Delsarte–Yudin bounds for 31 particles on the sphere S³ with the Coulomb repulsion 1/r

N = 31 classical particles lie on the unit sphere in ℝ⁴, and r is the chord between two. The energy E sums 1/r over all 465 pairs, and E₀ is its minimum.

Bounds are rounded outwards (lower ones down, upper ones up). Gaps come from the printed bounds.

With t = x·y = 1 − r²/2, a pair has f(t) = 1/(2 − 2t)^(1/2). The zonal polynomials of S³ are P₁ = t, P₂ = (4t² − 1)/3, P₃ = 2t³ − t, P₄ = (16t⁴ − 12t² + 1)/5, P₅ = (16t⁵ − 16t³ + 3t)/3, P₆ = (64t⁶ − 80t⁴ + 24t² − 1)/7, P₇ = 16t⁷ − 24t⁵ + 10t³ − t, … By the addition theorem, each structure factor S_k = 1 + (2/31) Σ_pairs P_k(t) is a sum of squares. For h = Σ c_k P_k,
E = 480.5 c₀ − 15.5 h(1) + Σ_pairs (f − h) + 15.5 Σ_(k≥1) c_k S_k,
so E₀ ≥ 480.5 c₀ − 15.5 h(1) if h ≤ f and c₁, c₂, … ≥ 0.

Where should h touch f? The uniform moments are ⟨t^j⟩ = 0, 1/4, 0, 1/8, 0, 5/64, 0, … If S₁ to S_m vanished, a particle's 30 partners would have Σ t^j = 31⟨t^j⟩ − 1 = −1, 27/4, −1, 23/8, −1, 91/64, −1, … up to j = m. Rule m, the Gauss or Radau quadrature for these sums, puts w partners at each root t of a polynomial. As f's derivatives are nonnegative, its Hermite interpolant there is an h ≤ f. Each has c_k ≥ 0, and proves E₀ ≥ 15.5 Σ w f. The last column is the rule's own 1 + Σ w P_(m+1)(t), which no real configuration can make negative. All entries are calculated from the unrounded t and w.
m | polynomial | t (w) | f(t) | lower bound | S_(m+1)
1 | 30t + 1 | −1/30 (30) | 0.6956 | 323.4 | −9.0
2 | (t + 1)(116t − 23) | −1 (5.8), 0.198 (24.2) | 0.5000, 0.7897 | 341.1 | −9.2
3 | 104t² + 12t − 23 | −0.531 (14.23), 0.416 (15.77) | 0.5714, 0.9254 | 352.22 | −4.1
4 | (t + 1)(138t² − 22t − 23) | −1 (1.92), −0.336 (15.62), 0.496 (12.46) | 0.5000, 0.6117, 0.9957 | 355.26 | −3.3
5 | 34t³ + 12t² − 13t − 2 | −0.756 (6.04), −0.143 (13.82), 0.546 (10.15) | 0.5336, 0.6615, 1.049 | 356.551 | −0.26
6 | (t + 1)(176t³ + 54t² − 66t − 9) | −1 (0.24), −0.726 (6.22), −0.129 (13.52), 0.548 (10.02) | 0.5000, 0.5382, 0.6656, 1.052 | 356.594 | 4.0
At m = 7, 16t⁴ + 160t³ + 48t² − 60t − 9 has a root outside (−1, 1). Rule 6 has S₈ = 3.0, S₉ = −2.0, S₁₀ = 0.69, S₁₁ = 1.0, S₁₂ = 1.1.

For an explicit h of degree 6, round the nodes to −1, −0.75, −0.75, −0.15, −0.15, 0.55, 0.55 (doubled where h is tangent). Calculated unrounded and shown to 5 decimals, f's divided differences are
order 0: 0.5, 0.53452, 0.53452, 0.65938, 0.65938, 1.05409, 1.05409
order 1: 0.13809, 0.15272, 0.2081, 0.28669, 0.56387, 1.17121
order 2: 0.05852, 0.09229, 0.13098, 0.39598, 0.86763
order 3: 0.03973, 0.06448, 0.20384, 0.67378
order 4: 0.02912, 0.1072, 0.36149
order 5: 0.05037, 0.19561
order 6: 0.0937
h = 0.5 + 0.13809(t + 1) + 0.05852(t + 1)(t + 0.75) + 0.03973(t + 1)(t + 0.75)² + 0.02912(t + 1)(t + 0.75)²(t + 0.15) + 0.05037(t + 1)(t + 0.75)²(t + 0.15)² + 0.0937(t + 1)(t + 0.75)²(t + 0.15)²(t − 0.55)
= 0.70677 + 0.34878t + 0.24756t² + 0.22956t³ + 0.29151t⁴ + 0.2612t⁵ + 0.0937t⁶
= 0.81242 + 0.54518 P₁ + 0.38917 P₂ + 0.24538 P₃ + 0.1277 P₄ + 0.04897 P₅ + 0.01025 P₆.
Here f − h = (t + 1)(t + 0.75)²(t + 0.15)²(t − 0.55)² f⁽⁷⁾(ξ)/5040 ≥ 0, h(1) = 2.17907 and E₀ ≥ 356.59.

Rule 6 violates S₉ ≥ 0. Linear programs go further, with h ≤ f proved in interval arithmetic.
degree | k > 6 held at S_k ≈ 0 | nearest shells t (w) with w ≥ 0.01, uncertified | lower bound | next S_k ≤ −0.002 (k ≤ 22) | seconds
9 | 9 | −0.456 (4.26), −0.08 (11.54), 0.552 (9.77) | 356.656 | S₁₀ = −0.42 | 0.05
10 | 9, 10 | −0.386 (4.92), −0.064 (10.5), 0.553 (9.74) | 356.660 | S₁₁ = −0.14 | 0.06
11 | 9, 10, 11 | −0.243 (4.22), −0.041 (8.64), 0.553 (9.7) | 356.668 | – | 0.06

The best of 1000 numerical descents has, numerically, 8 kinds of site, with t from −0.905 to 0.652. Its verified energy gives 356.668 ≤ E₀ ≤ 356.971. Random positions average 394.70, so the correlation energy (the amount that the upper bound saves) is 37.73. Relative to the correlation energy, the gap is 89% at degree 1, 42% at 2, 13% at 3, 4.5% at 4, 1.1% at 5, 1.0% at 6, 0.83% at 9, 0.82% at 10 and 0.80% at 11.

Of the remaining gap of 0.303, Σ (f − h) supplies 41.3% (all shares are uncertified, and from unrounded values). Here the trial's pairs are assigned to the relaxed optimum's nearest shell in t:
r | partners, relaxed | partners, trial | share of gap
0.945 | 9.70 | 9.94 | 35.8%
1.443 | 8.64 | 7.61 | 1.7%
1.577 | 4.22 | 4.9 | under 0.1%
1.713 | 2.82 | 3.1 | 0.1%
1.893 | 4.63 | 4.45 | 3.7%
The S_k supply 58.7%. Forbidding P_k at degree 11 adds the last column to the relative gap. A 0 means zero within the solvers' tolerance.
k | c_k | relaxed S_k | trial S_k | share of gap | loss
1 | 0.539 | 0 | 1.3×10⁻⁸ | under 0.1% | 265%
2 | 0.375 | 0 | 6.2×10⁻⁵ | 0.1% | 77%
3 | 0.230 | 0 | 0.0080 | 9.4% | 33%
4 | 0.109 | 0 | 0.0074 | 4.1% | 11%
5 | 0.0394 | 0 | 0.040 | 8.0% | 3.2%
6 | 0 | 0.22 | 0.69 | 0% | 0
7 | 0 | 3.8 | 3.2 | 0% | 0
8 | 0 | 1.9 | 1.4 | 0% | 0
9 | 0.00855 | 0 | 0.51 | 22.2% | 0.20%
10 | 0.00421 | 0 | 0.38 | 8.3% | 0.029%
11 | 0.00344 | 0 | 0.37 | 6.6% | 0.019%

No slack term can exceed the gap, so a ground state has every r ≥ 0.5 (by interval bounds on the last f − h; the trial's least is 0.835) and S₁ ≤ 0.303/(15.5c₁) ≤ 0.037, or |Σx| ≤ 1.1.